Effective mass along ∇x from the ground state's density, in a hexagonal lattice with plane group p6

In the infinite continuum, H = −∇² + (∇²√ρ)/√ρ has ground state √ρ, where

ρ = 1 + 0.4 C₁ − 0.2 C₂
C₁ = cos x + cos y + cos(x − y)
C₂ = cos(3x − 2y) + cos(2x + y) + cos(x − 3y)

The coordinates are the phases of the reciprocal basis vectors, in which ∇² = ∂x² + ∂x∂y + ∂y². For small k along ∇x the lowest band is φ|k|². Bound φ = m/m*, which is also a mean-field condensate's superfluid fraction at this density.

Bounds are rounded outwards (lower ones down, upper ones up). Percentages come from the printed numbers.

For periodic u, the state √ρ exp(iκ(x + u)) has energy κ²J, where J = ⟨ρ|∇(x + u)|²⟩ is a mean over the cell. The best u is exact to order κ², so φ = min J. Subdividing the cell proves 0.14 ≤ ρ ≤ 2.02, so φ ≥ 0.14. By Cauchy–Schwarz, any conserved current also gives a lower bound. A uniform one gives φ ≥ 1/⟨1/ρ⟩ ≥ 0.68. At fixed x, ρ averages to 1 + 0.4 cos x, so the best u(x) gives the harmonic mean of that, φ ≤ 0.92.

Any u has a residual r = ∇·ρ∇(x + u), and correcting it would lower J by exactly ⟨r (−∇·ρ∇)⁻¹ r⟩. Replacing ρ there by its extremes puts the minimum between J − R/0.14 and J − R/2.02, where R = ⟨r (−∇²)⁻¹ r⟩. These 27 waves are needed, with −∇²f = tf:

wave | t | mean square
f₁ = sin x | 1 | 1/2
f₂ = sin(x − y) | 1 | 1/2
f₃ = sin y | 1 | 1/2
f₄ = sin(3x − 2y) | 7 | 1/2
f₅ = sin(2x + y) | 7 | 1/2
f₆ = sin(x − 3y) | 7 | 1/2
f₇ = sin(2x − y) | 3 | 1/2
f₈ = sin(x + y) | 3 | 1/2
f₉ = sin(x − 2y) | 3 | 1/2
f₁₀ = sin 2x | 4 | 1/2
f₁₁ = sin(2x − 2y) | 4 | 1/2
f₁₂ = sin 2y | 4 | 1/2
f₁₃ = sin(3x − y) | 7 | 1/2
f₁₄ = sin(2x − 3y) | 7 | 1/2
f₁₅ = sin(x + 2y) | 7 | 1/2
f₁₆ = sin 3x | 9 | 1/2
f₁₇ = sin(3x − 3y) | 9 | 1/2
f₁₈ = sin 3y | 9 | 1/2
f₁₉ = sin(4x − 2y) | 12 | 1/2
f₂₀ = sin(2x + 2y) | 12 | 1/2
f₂₁ = sin(2x − 4y) | 12 | 1/2
f₂₂ = sin(4x − 3y) | 13 | 1/2
f₂₃ = sin(3x + y) | 13 | 1/2
f₂₄ = sin(x − 4y) | 13 | 1/2
f₂₅ = sin(5x − y) | 21 | 1/2
f₂₆ = sin(x + 4y) | 21 | 1/2
f₂₇ = sin(4x + 2y) | 28 | 1/2

∇x·∇C₁ = −f₁ − 0.5 f₂ − 0.5 f₃ and ∇x·∇C₂ = −2 f₄ − 2.5 f₅ + 0.5 f₆. So u = 0 has r = −0.4 f₁ − 0.2 f₂ − 0.2 f₃ + 0.4 f₄ + 0.5 f₅ − 0.1 f₆ and R = 0.4²×(1/2)/1 + 0.2²×(1/2)/1 + 0.2²×(1/2)/1 + 0.4²×(1/2)/7 + 0.5²×(1/2)/7 + 0.1²×(1/2)/7 ≈ 0.1500, giving −0.08 ≤ φ ≤ 0.93, which gains nothing from below. Next vary u in f₁, f₂, f₃ and f₅.

−∇·(C₁∇f₁) = (1/4) f₂ + (1/4) f₃ + (3/4) f₇ + (3/4) f₈ + f₁₀
−∇·(C₂∇f₁) = (3/4) f₈ + (1/2) f₁₁ + (1/4) f₁₄ + (3/4) f₁₈ + (3/2) f₁₉ + (7/4) f₂₃
−∇·(C₁∇f₂) = (1/4) f₁ − (1/4) f₃ + (3/4) f₇ + (3/4) f₉ + f₁₁
−∇·(C₂∇f₂) = (3/4) f₇ − (1/2) f₁₂ − (1/4) f₁₅ + (3/4) f₁₆ + (3/2) f₂₁ + (7/4) f₂₂
−∇·(C₁∇f₃) = (1/4) f₁ − (1/4) f₂ + (3/4) f₈ − (3/4) f₉ + f₁₂
−∇·(C₂∇f₃) = −(3/4) f₉ + (1/2) f₁₀ + (1/4) f₁₃ − (3/4) f₁₇ + (3/2) f₂₀ − (7/4) f₂₄
−∇·(C₁∇f₅) = (9/4) f₈ + (5/2) f₁₀ + (13/4) f₁₅ + (15/4) f₁₆ + (9/2) f₂₀ + (19/4) f₂₃
−∇·(C₂∇f₅) = (7/4) f₄ − (7/4) f₆ + (21/4) f₂₅ + (21/4) f₂₆ + 7 f₂₇

With coefficients c₁, c₂, c₃ and c₅, J = 1 + 0.4 c₁ + 0.2 c₂ + 0.2 c₃ − 0.5 c₅ + 0.5 c₁² + 0.1 c₁c₂ + 0.1 c₁c₃ + 0.5 c₂² − 0.1 c₂c₃ + 0.5 c₃² + 3.5 c₅². Near its minimum, u = −0.36 f₁ − 0.18 f₂ − 0.18 f₃ + 0.07 f₅ has J ≈ 0.873 and
r = −0.004 f₁ − 0.002 f₂ − 0.002 f₃ + 0.4245 f₄ + 0.01 f₅ − 0.1245 f₆ + 0.135 f₇ + 0.045 f₈ + 0.027 f₉ + 0.056 f₁₀ + 0.036 f₁₁ + 0.09 f₁₂ − 0.009 f₁₃ − 0.018 f₁₄ − 0.082 f₁₅ − 0.132 f₁₆ + 0.027 f₁₇ − 0.054 f₁₈ − 0.108 f₁₉ − 0.18 f₂₀ − 0.054 f₂₁ − 0.063 f₂₂ − 0.259 f₂₃ + 0.063 f₂₄ + 0.0735 f₂₅ + 0.0735 f₂₆ + 0.098 f₂₇.
Then R ≈ 0.02601 (its largest parts being 49% from f₄, 12% from f₇ and 9.9% from f₂₃), so 0.68 ≤ φ ≤ 0.87. The best u has the symmetry of ∇x·∇ρ, and all such waves up to a cutoff give:

symmetrized waves in u | J ≤ | φ ≥ | φ ≤ | width/(1 − φ) | time
15 with t ≤ 7 | 0.855 | 0.783 | 0.850 | 42% | 0.9 ms
36 with t ≤ 19 | 0.844 | 0.833 | 0.844 | 6.9% | 1 ms
81 with t ≤ 43 | 0.8411 | 0.8390 | 0.8410 | 1.3% | 1 ms
180 with t ≤ 97 | 0.84056 | 0.84041 | 0.84055 | 0.088% | 3 ms
384 with t ≤ 211 | 0.8405183 | 0.8405130 | 0.8405179 | 0.0031% | 7 ms

So 1.1897426 ≤ m*/m ≤ 1.1897496. Second order in ρ − 1 gives 1 − 0.1500, which is provably too high, by about 5.9% of 1 − φ.

Changing the modulation gives:

ρ | second order | certified φ
1 + 0.2 C₁ − 0.1 C₂ | 0.963 | [0.962, 0.963]
1 − 0.2 C₁ + 0.1 C₂ | 0.963 | [0.959, 0.960]
1 − 0.2 C₂ | 0.970 | [0.967, 0.968]
1 + 0.4 C₁ | 0.880 | [0.878, 0.879]